Quenched free energy of a disordered helix–coil chain

In this Zimm–Bragg model each unit of an infinite polymer is coil or helix. A step adds a unit, with weight u if coil or v if helix, times x unless it is the first unit of a helix. Steps are independently of type A with (u, v) = (3, 1) or B with (u, v) = (1, 3), with probabilities 2/3 and 1/3, and x = 4 throughout. Bound γ = lim ⟨ln Z⟩/N = −βf per step.

Bounds are rounded outwards (lower ones down, upper ones up), as are the least and greatest ratios below. Gaps come from the printed numbers.

The state is the last unit, coil or helix. From the old state (row) to the new (column), the transfer matrices are A = [12 1; 12 4] and B = [4 3; 4 12].

By Jensen, averaging Z itself bounds γ from above: (2/3)A + (1/3)B = [28 5; 28 20]/3 has the characteristic polynomial 3λ² − 48λ + 140 and top eigenvalue (24 + 2√39)/3 ≈ 12.1633, so γ ≤ 2.4985. Multiplying each type's matrix by some c > 0 only adds ⟨ln c⟩ to γ, but can improve this annealed bound (Morita). Annealing shifts the types' frequencies to 0.702 and 0.298, and c = (7, 8) counters that. It gives [200 38; 200 152]/3, with eigenvalue (176 + 4√511)/3 ≈ 88.8071, and subtracting (2/3) ln 7 + (1/3) ln 8 leaves γ ≤ 2.4961. Such weights on runs of 2, 3 and 4 steps give 2.49341, 2.493249 and 2.4932385. From below, ln Z is convex in the entries' logarithms, so each entry may be replaced by its geometric mean: [8.32034 1.44225; 8.32034 5.76900] has eigenvalue 10.7362, and γ ≥ 2.3736.

End the product of matrices with the column e = (3, 4), which doesn't change γ. A step M after the k steps W multiplies Z by a weighted mean of the ratios of WMe's components to We's, whatever came earlier. So the mean logarithms of the least and greatest ratio bound γ.
k = 0: Ae = (40, 52): 13 to 40/3; Be = (24, 60): 8 to 15. So (2/3) ln 13 + (1/3) ln 8 ≤ γ ≤ (2/3) ln(40/3) + (1/3) ln 15, or 2.403 ≤ γ ≤ 2.630.
k = 1: AAe = (532, 688): 172/13 to 133/10; ABe = (348, 528): 87/10 to 132/13; BAe = (316, 784): 196/15 to 79/6; BBe = (276, 816): 23/2 to 68/5. So (4/9) ln(172/13) + (2/9) ln(87/10) + (2/9) ln(196/15) + (1/9) ln(23/2) ≤ γ ≤ (4/9) ln(133/10) + (2/9) ln(132/13) + (2/9) ln(79/6) + (1/9) ln(68/5), or 2.471 ≤ γ ≤ 2.529.
k = 2: AAAe = (7072, 9136): 571/43 to 13.294; AABe = (4704, 6288): 168/19 to 393/43; ABAe = (4576, 6928): 433/33 to 1144/87; ABBe = (4128, 6576): 344/29 to 137/11; BAAe = (4192, 10384): 649/49 to 1048/79; BABe = (2976, 7728): 744/79 to 69/7; BBAe = (3616, 10672): 667/51 to 904/69; BBBe = (3552, 10896): 296/23 to 227/17. The unrounded ratios give 2.487 ≤ γ ≤ 2.502.
k = 3: AAAAe = (94000, 121408): 13.288 to 13.292; AAABe = (62736, 81600): 8.871 to 8.932; AABAe = (61840, 82624): 13.139 to 13.147; AABBe = (56112, 75840): 167/14 to 12.062; ABAAe = (60688, 91840): 13.256 to 13.263; ABABe = (43440, 66624): 9.493 to 9.617; ABBAe = (54064, 86080): 13.090 to 13.097; ABBBe = (53520, 86208): 1115/86 to 13.110; BAAAe = (55696, 137920): 13.281 to 13.287; BAABe = (37680, 94272): 8.988 to 9.079; BABAe = (39088, 101440): 13.126 to 13.135; BABBe = (36240, 95424): 755/62 to 284/23; BBAAe = (47920, 141376): 13.247 to 13.253; BBABe = (35088, 104640): 9.703 to 9.806; BBBAe = (46480, 142528): 13.080 to 13.086; BBBBe = (46896, 144960): 977/74 to 13.304. The unrounded ratios give 2.4918 ≤ γ ≤ 2.4955.

Gaps are relative to the plain annealed bound's excess over the last row's midpoint, 0.0053.
k | sequences | γ ≥ | γ ≤ | gap | time
3 | 16 | 2.4918 | 2.4955 | 70% | <0.01 s
4 | 32 | 2.49289 | 2.49379 | 17% | <0.01 s
5 | 64 | 2.49315 | 2.49338 | 4.3% | <0.01 s
6 | 128 | 2.493216 | 2.493272 | 1.1% | <0.01 s
7 | 256 | 2.493232 | 2.493247 | 0.28% | <0.01 s
8 | 512 | 2.4932363 | 2.4932400 | 0.070% | <0.01 s
10 | 2,048 | 2.49323767 | 2.49323790 | 0.0043% | 0.01 s

The periodic chain ABA = [1200 244; 1776 400] grows at 2.4530 per step, below γ. Long pure stretches, with eigenvalues 8 + 2√7 and 8 + 2√7, give 2.5871, above γ.